Ground-state bootstrap of three planar rotors with cosine coupling

The angles φⱼ have period 2π, and nⱼ = −i ∂/∂φⱼ has no cut-off. H = n₁² + n₂² + n₃² + V, with
  V = 2 cos φ₁ + 2 cos φ₂ + 2 cos φ₃ − cos(φ₁ − φ₃) − 4 cos(φ₁ − φ₂) + 2 cos(φ₂ − φ₃).
Bound the ground energy E₀ on both sides.

Bounds, including derived ones, are rounded outwards (lower ones down, upper ones up). Gaps and growth factors come from the printed numbers.

The ground state is invariant under (φ₁, φ₂, φ₃) → (−φ₁, −φ₂, −φ₃). For an angle θ, write i[H, θ] = 2κm with [θ, m] = i, and V′ = i[m, V]. The stationarity of m sin tθ is the recursion 2κt⟨m cos tθ m⟩ = ⟨V′ sin tθ⟩ − ½κt³⟨cos tθ⟩. For instance, at t = 1:
  θ = φ₁: κ = 1, m = n₁, V′ = −2 sin φ₁ + sin(φ₁ − φ₃) + 4 sin(φ₁ − φ₂)
    ⟨m cos θ m⟩ = −0.5 − 0.25⟨cos φ₁⟩ + ⟨cos φ₂⟩ + 0.25⟨cos φ₃⟩ + 0.5⟨cos 2φ₁⟩ − 0.25⟨cos(2φ₁ − φ₃)⟩ − ⟨cos(2φ₁ − φ₂)⟩
  θ = φ₁ − φ₃: κ = 2, m = 0.5n₁ − 0.5n₃, V′ = −sin φ₁ + sin φ₃ + sin(φ₁ − φ₃) + 2 sin(φ₁ − φ₂) − sin(φ₂ − φ₃)
    ⟨m cos θ m⟩ = 0.125 − 0.125⟨cos φ₁⟩ − 0.125⟨cos φ₃⟩ − 0.25⟨cos(φ₁ − φ₃)⟩ − 0.125⟨cos(φ₁ − φ₂)⟩ + 0.25⟨cos(φ₂ − φ₃)⟩ + 0.125⟨cos(2φ₁ − φ₃)⟩ + 0.125⟨cos(φ₁ − 2φ₃)⟩ − 0.125⟨cos(2φ₁ − 2φ₃)⟩ − 0.25⟨cos(2φ₁ − φ₂ − φ₃)⟩ + 0.125⟨cos(φ₁ + φ₂ − 2φ₃)⟩

For a real periodic F, H is the local energy ε = (H exp F)/exp F plus a positive form in the operators ∂ⱼ − ∂ⱼF. Take
  F = −0.9 cos φ₁ − 0.8 cos φ₂ − 0.8 cos φ₃ + 0.1 cos(φ₁ − φ₃) + 0.6 cos(φ₁ − φ₂) − 0.4 cos(φ₂ − φ₃)
  ∂₁F = 0.9 sin φ₁ − 0.1 sin(φ₁ − φ₃) − 0.6 sin(φ₁ − φ₂)
  ∂₂F = 0.8 sin φ₂ + 0.6 sin(φ₁ − φ₂) + 0.4 sin(φ₂ − φ₃)
  ∂₃F = 0.8 sin φ₃ + 0.1 sin(φ₁ − φ₃) − 0.4 sin(φ₂ − φ₃)
  ε = −1.575 + 1.66 cos φ₁ + 1.42 cos φ₂ + 0.97 cos φ₃ + 0.405 cos 2φ₁ − 0.56 cos(φ₁ − φ₃) − 2.76 cos(φ₁ − φ₂) + 0.32 cos 2φ₂ + 1.14 cos(φ₂ − φ₃) + 0.32 cos 2φ₃ − 0.09 cos(2φ₁ − φ₃) − 0.54 cos(2φ₁ − φ₂) − 0.08 cos(φ₁ − 2φ₃) − 0.48 cos(φ₁ − 2φ₂) + 0.32 cos(2φ₂ − φ₃) + 0.32 cos(φ₂ − 2φ₃) + 0.01 cos(2φ₁ − 2φ₃) + 0.06 cos(2φ₁ − φ₂ − φ₃) + 0.36 cos(2φ₁ − 2φ₂) − 0.04 cos(φ₁ + φ₂ − 2φ₃) − 0.24 cos(φ₁ − 2φ₂ + φ₃) + 0.16 cos(2φ₂ − 2φ₃)
A sum of squares proves ε ≥ −6.03, so E₀ ≥ −6.03.

At level L, an operator O combines products of up to L of V's exponentials, and of up to L − 1 with one nⱼ. Every state has ⟨O†O⟩ ≥ 0, and the ground state is stationary and has ⟨O†[H, O]⟩ ≥ 0 too. The least and greatest ⟨H⟩ that they allow bound E₀, by exactly checked semidefinite duals. The gap is from the lower bound to the best trial energy, relative to the zero-point energy, E₀ − min V ≈ 3.46.

L | operators | lower, from ⟨O†O⟩ alone | lower | upper | gap | seconds
1 | 16 | −5.96 | −5.87 | none | 0.092 | 0.07
2 | 94 | −5.581 | −5.5581 | −4.77 | 0.0015 | 19

Trial states give E₀ ≤ −5.24 (a product state) and E₀ ≤ −5.5529 (all |nⱼ| ≤ 9). With constraints left out at level 2:

restriction | lower | distance from the best trial energy grows by
no new operator uses φ₂ | −5.564 | ×2.1
no new operator uses φ₂ − φ₃ | −5.564 | ×2.1
no new operator uses φ₃ | −5.576 | ×4.4

The constraints bound other means too. The last two columns are uncertified.

mean of | certified at level 2, with ⟨H⟩ ≤ the trial energy | an optimum of ⟨O†O⟩ ≥ 0 at level 1 | product state
cos(φ₁ − φ₂) | [0.7525, 0.7575] | 0.75 | 0.71
cos(φ₁ − φ₃) | [0.489, 0.527] | 0.49 | 0.56
cos(φ₂ − φ₃) | [0.365, 0.403] | 0.30 | 0.54
cos φ₁ | [−0.8205, −0.8162] | −0.82 | −0.85

The mean of 2 cos(φ₂ − φ₃) is provably positive, so that term is frustrated. O = 0.3 sin φ₁ + 0.6 sin φ₂ − sin φ₃ − 0.1 sin(φ₂ − φ₃) has zero mean, ⟨O[H, O]⟩ ≤ 1.039 and ⟨O²⟩ ≥ 0.83, so E₁ − E₀ ≤ 1.252 (diagonalization gives 1.121). The harmonic approximation min V + ½Σω, with min V ≈ −9.012 and ω ≈ 0.86, 1.96, 4.47, gives −5.367, which is provably too high.